Two-electron density-matrix bounds for SiP at 3.4 Å, (9e, 8o)

The bond is stretched from 1.98 to 3.4 Å. H is the Coulomb Hamiltonian of 9 electrons in the 8 natural orbitals of a ²B₁ CASSCF/cc-pVDZ solution, with 10 inner orbitals (6 a₁, 2 b₁, 2 b₂) kept full. This finite model is defined by its integrals in double precision, and its lower bounds say nothing about the continuum.

Orbitals (C2v labels; main atomic weights):
1 (a₁): P 3sσ
2 (a₁): Si 3sσ
3 (a₁): σ; P 3p 54%, Si 3p 46%
4 (b₂): π; P 3p 52%, Si 3p 48%
5 (b₁): P 3pπ
6 (b₂): π*; Si 3p 51%, P 3p 49%
7 (a₁): σ*; Si 3p 54%, P 3p 45%
8 (b₁): Si 3pπ

The determinant Φ with occupations |22221000⟩ and unpaired spins up lies at −629.3934 hartree. E is H's lowest doublet eigenvalue, in millihartree (mEh) from there, and −E will be called the correlation energy. How closely does each positivity condition bound E, and what does it forbid?

Energy bounds are rounded outwards (lower ones down, upper ones up). The gaps and percentages that follow come from the printed numbers, and are rounded down where marked ≥.

⟨H⟩ is linear in the one- and two-electron density matrices (the moments), so its minimum under conditions that every state obeys is a lower bound, here certified in interval arithmetic. The minimizing moments are called the optimum. With annihilators a, occupations n = a†a and their total N, ⟨B†B⟩ ≥ 0 for any linear combination B of monomials aa (D), a†a† (Q) or a†a (G). For aaa (T1) or a†aa (T2), the three-electron terms cancel in ⟨B†B + BB†⟩ ≥ 0. With S_z = S = 1/2, the sum rules are ⟨X(N↑ − 5)⟩ = ⟨X(N↓ − 4)⟩ = ⟨XS₊⟩ = 0 for X = 1 or a†a. They fix 10 ↑↑, 20 ↑↓ and 6 ↓↓ electron pairs, and 3, 12 and 6 hole pairs. The 876 distinct moments fill blocks of these sizes.
operators | A₁ | A₂ | B₁ | B₂
D, Q, ΔS_z = 0 | 24 | 8 | 16 | 16
D, Q, ΔS_z = ±1 | 8 | 4 | 8 | 8
G, ΔS_z = 0 | 48 | 16 | 32 | 32
G, ΔS_z = ±1 | 24 | 8 | 16 | 16
T1, ΔS_z = ±1/2 | 64 | 48 | 56 | 56
T1, ΔS_z = ±3/2 | 12 | 16 | 14 | 14
T2, ΔS_z = ±1/2 | 224 | 144 | 184 | 184
T2, ΔS_z = ±3/2 | 64 | 48 | 56 | 56

H couples Φ by V = 122 mEh to a function with occupations |22201200⟩ that lies Δ = 60 above it, so those two alone reach about Δ/2 − √(V² + Δ²/4) = −96. Full CI (588 ²B₁ functions) gives a state Ψ with the leading weights |22221000⟩ 0.358, |22201200⟩ 0.188, |22211100⟩ 0.157, |22111110⟩ 0.080, |22021020⟩ 0.052, |22121010⟩ 0.043 and occupations 1.998, 1.956, 1.593, 1.204, 1.000, 0.797, 0.405, 0.047. With such a weight, Φ may lie well above the Hartree–Fock determinant, which would make relative gaps look smaller. Ψ proves E ≤ −187.188 and is numerically exact, so a lower bound's gap to that is its own slack. Among cheaper upper bounds, CISD (73 functions) gives −146, CISDT (240 functions) gives −165 and CISDTQ (462 functions) gives −185.20, with excitations counted by orbital occupations.

In the ladder, Pauli caps each spin orbital at one electron. An eigenvalue is the least value of a condition's mean square over B with coefficients of norm 1, and the last column has those below −10⁻⁵ of the next two conditions, at each optimum.
conditions | E ≥ | gap | gap over −E | seconds | eigenvalues
D | −5464 | 5276.812 | 2819% | 0.3 | Q −3.5, G −16
D+Pauli | −3749 | 3561.812 | 1903% | 0.3 | Q −1.0, G −6.5
DQ | −1537 | 1349.812 | 721% | 0.4 | G −2.5, T1 −0.50
DG | −242.4 | 55.212 | 29% | 0.4 | Q −0.16, T1 −0.14
DQG | −198.34 | 11.152 | 6.0% | 0.5 | T1 −0.034, T2 −0.054
DQG+T1 | −191.84 | 4.652 | 2.5% | 1.0 | T2 −0.018
DQG+T2 | −187.964 | 0.776 | 0.41% | 6.6 | T1 −0.00064
DQG+T1+T2 | −187.933 | 0.745 | 0.40% | 6.4 | –

D alone lets orbital 1 [P 3sσ] hold 4.40 electrons, and Pauli closes 33% of the D gap.

The D+Pauli optimum violates Q, for example on orbitals 2 [Si 3sσ] and 8 [Si 3pπ]. For B = a†₂↑a†₈↑, B†B = (1−n₂↑)(1−n₈↑) = 1 − n₂↑ − n₈↑ + n₂↑n₈↑ has the mean 0.001 in Ψ, but −0.993 in that optimum. In all, Q closes 62% of the D+Pauli gap. Imposing this inequality alone gives E ≥ −3650, or 4.5% of the gain from Q. All of Q on these 2 orbitals gives E ≥ −3344, or 18% of that gain.

The DQ optimum violates G, for example on orbitals 4 [π] and 6 [π*]. For B = a†₄↓a₆↓, B†B = (1−n₄↓)n₆↓ = n₆↓ − n₄↓n₆↓ has the mean 0.309 in Ψ, but −1.000 in that optimum. In all, G closes 99.2% of the DQ gap. Imposing this inequality alone gives E ≥ −1528, or 0.7% of the gain from G. All of G on these 2 orbitals gives E ≥ −1527, or 0.7% of that gain.

The DG optimum violates Q, for example on orbitals 1 [P 3sσ] and 5 [P 3pπ]. Take B₁ = a†₁↑a†₁↓ and B₂ = a†₅↑a†₅↓.
rounded mean of | Ψ | DG
B₁†B₁ = (1−n₁↑)(1−n₁↓) = 1 − n₁↑ − n₁↓ + n₁↑n₁↓ | 0.000 | 0.025
B₂†B₂ = (1−n₅↑)(1−n₅↓) = 1 − n₅↑ − n₅↓ + n₅↑n₅↓ | 0.000 | −0.003
B₁†B₂ = a₁↓a₁↑a†₅↑a†₅↓ = a†₅↑a†₅↓a₁↓a₁↑ | 0.000 | −0.068
The last column's −0.003 for B₂ is already impossible, and the cross term makes it worse. For B = B₁ + B₂, ⟨B†B⟩ = 0.025 − 0.003 − 2×0.068 = −0.114, against 0.000 in Ψ. In all, Q closes 80% of the DG gap. Imposing this 2×2 block alone gives E ≥ −239.9, or 5.7% of the gain from Q. All of Q on these 2 orbitals gives E ≥ −239.9, or 5.7% of that gain.

The DQG optimum violates T1, for example on orbitals 3 [σ], 5 [P 3pπ] and 7 [σ*]. Take B₁ = a₇↓a₇↑a₅↑ and B₂ = a₇↑a₅↓a₃↑ (braces are anticommutators).
rounded mean of | Ψ | DQG
{B₁†, B₁} = n₅↑n₇↑n₇↓ + (1−n₅↑)(1−n₇↑)(1−n₇↓) = 1 − n₅↑ − n₇↑ − n₇↓ + n₅↑n₇↑ + n₅↑n₇↓ + n₇↑n₇↓ | 0.213 | 0.241
{B₂†, B₂} = n₃↑n₅↓n₇↑ + (1−n₃↑)(1−n₅↓)(1−n₇↑) | 0.078 | 0.029
{B₁†, B₂} = −[n₇↑ + (1−n₇↑)]a†₅↑a†₇↓a₅↓a₃↑ = −a†₅↑a†₇↓a₅↓a₃↑ | −0.123 | −0.111
In the last column the cross term's size exceeds the Cauchy–Schwarz limit √(0.241×0.029) = 0.084. For B = B₁ + 2B₂, ⟨B†B + BB†⟩ = 0.241 + 4×0.029 − 4×0.111 = −0.087, against 0.033 in Ψ. In all, T1 closes 58% of the DQG gap. Imposing this 2×2 block alone gives E ≥ −198.30, or 0.6% of the gain from T1. All of T1 on these 3 orbitals gives E ≥ −197.88, or 7.1% of that gain.

The DQG optimum violates T2, for example on orbitals 3 [σ], 5 [P 3pπ] and 7 [σ*]. Take B₁ = a†₅↑a₃↓a₃↑ and B₂ = a†₅↓a₇↓a₃↓.
rounded mean of | Ψ | DQG
{B₁†, B₁} = n₃↑n₃↓(1−n₅↑) + (1−n₃↑)(1−n₃↓)n₅↑ = n₅↑ + n₃↑n₃↓ − n₃↑n₅↑ − n₃↓n₅↑ | 0.212 | 0.236
{B₂†, B₂} = n₃↓(1−n₅↓)n₇↓ + (1−n₃↓)n₅↓(1−n₇↓) | 0.078 | 0.028
{B₁†, B₂} = −[n₃↓ + (1−n₃↓)]a†₃↑a†₅↓a₇↓a₅↑ = −a†₃↑a†₅↓a₇↓a₅↑ | −0.123 | −0.111
In the last column the cross term's size exceeds the Cauchy–Schwarz limit √(0.236×0.028) = 0.081. For B = B₁ + 2B₂, ⟨B†B + BB†⟩ = 0.236 + 4×0.028 − 4×0.111 = −0.096, against 0.032 in Ψ. In all, T2 closes 93% of the DQG gap. Imposing this 2×2 block alone gives E ≥ −198.31, or 0.3% of the gain from T2. All of T2 on these 3 orbitals gives E ≥ −197.81, or 5.1% of that gain.

The DQG+T1 optimum violates T2, for example on orbitals 2 [Si 3sσ], 3 [σ] and 7 [σ*]. Take B₁ = a†₂↓a₇↑a₂↑ and B₂ = a†₂↓a₃↑a₂↑.
rounded mean of | Ψ | DQG+T1
{B₁†, B₁} = n₂↑(1−n₂↓)n₇↑ + (1−n₂↑)n₂↓(1−n₇↑) = n₂↓ − n₂↑n₂↓ + n₂↑n₇↑ − n₂↓n₇↑ | 0.0035 | 0.0021
{B₂†, B₂} = n₂↑(1−n₂↓)n₃↑ + (1−n₂↑)n₂↓(1−n₃↑) | 0.0012 | −0.0003
{B₁†, B₂} = [n₂↑(1−n₂↓) − (1−n₂↑)n₂↓]a†₇↑a₃↑ = (n₂↑ − n₂↓)a†₇↑a₃↑ | 0.0010 | 0.0024
The last column's −0.0003 for B₂ is already impossible, and the cross term makes it worse. For B = B₁ − B₂, ⟨B†B + BB†⟩ = 0.0021 − 0.0003 − 2×0.0024 = −0.0030, against 0.0027 in Ψ. In all, T2 closes 84% of the DQG+T1 gap. Imposing this 2×2 block alone gains next to nothing. All of T2 on these 3 orbitals gives E ≥ −191.76, or 2.0% of the gain from T2.

The optima's moments, here and above, are uncertified. In this selection, n with no arrow counts both spins, and S is an orbital's spin.
rounded mean of | Ψ | DQG+T1+T2 | DQG+T1 | DQG | DQ
n₁ | 1.998 | 1.998 | 1.995 | 1.995 | 1.490
n₂ | 1.956 | 1.955 | 1.951 | 1.920 | 1.343
n₃ | 1.593 | 1.592 | 1.592 | 1.616 | 1.061
n₄ | 1.204 | 1.222 | 1.245 | 1.214 | 1.018
n₅ | 1.000 | 1.000 | 1.005 | 1.008 | 1.004
n₆ | 0.797 | 0.778 | 0.750 | 0.786 | 1.003
n₇ | 0.405 | 0.403 | 0.379 | 0.367 | 1.082
n₈ | 0.047 | 0.052 | 0.084 | 0.095 | 1.000
a†₆↑a†₆↓a₄↓a₄↑ | −0.348 | −0.346 | −0.334 | −0.333 | −0.284
a†₇↑a†₇↓a₃↓a₃↑ | −0.296 | −0.293 | −0.294 | −0.323 | −0.282
a†₈↑a†₈↓a₂↓a₂↑ | −0.132 | −0.131 | −0.131 | −0.168 | 0.003
S₅·S₆ | −0.093 | −0.088 | −0.077 | −0.107 | −0.036
S₄·S₅ | −0.091 | −0.090 | −0.090 | −0.122 | −0.013

So −187.933 ≤ E ≤ −187.188. CISD provably holds at least 146/198.34 ≥ 73.6% of the correlation energy by DQG, and 146/187.933 ≥ 77.6% by DQG+T1+T2.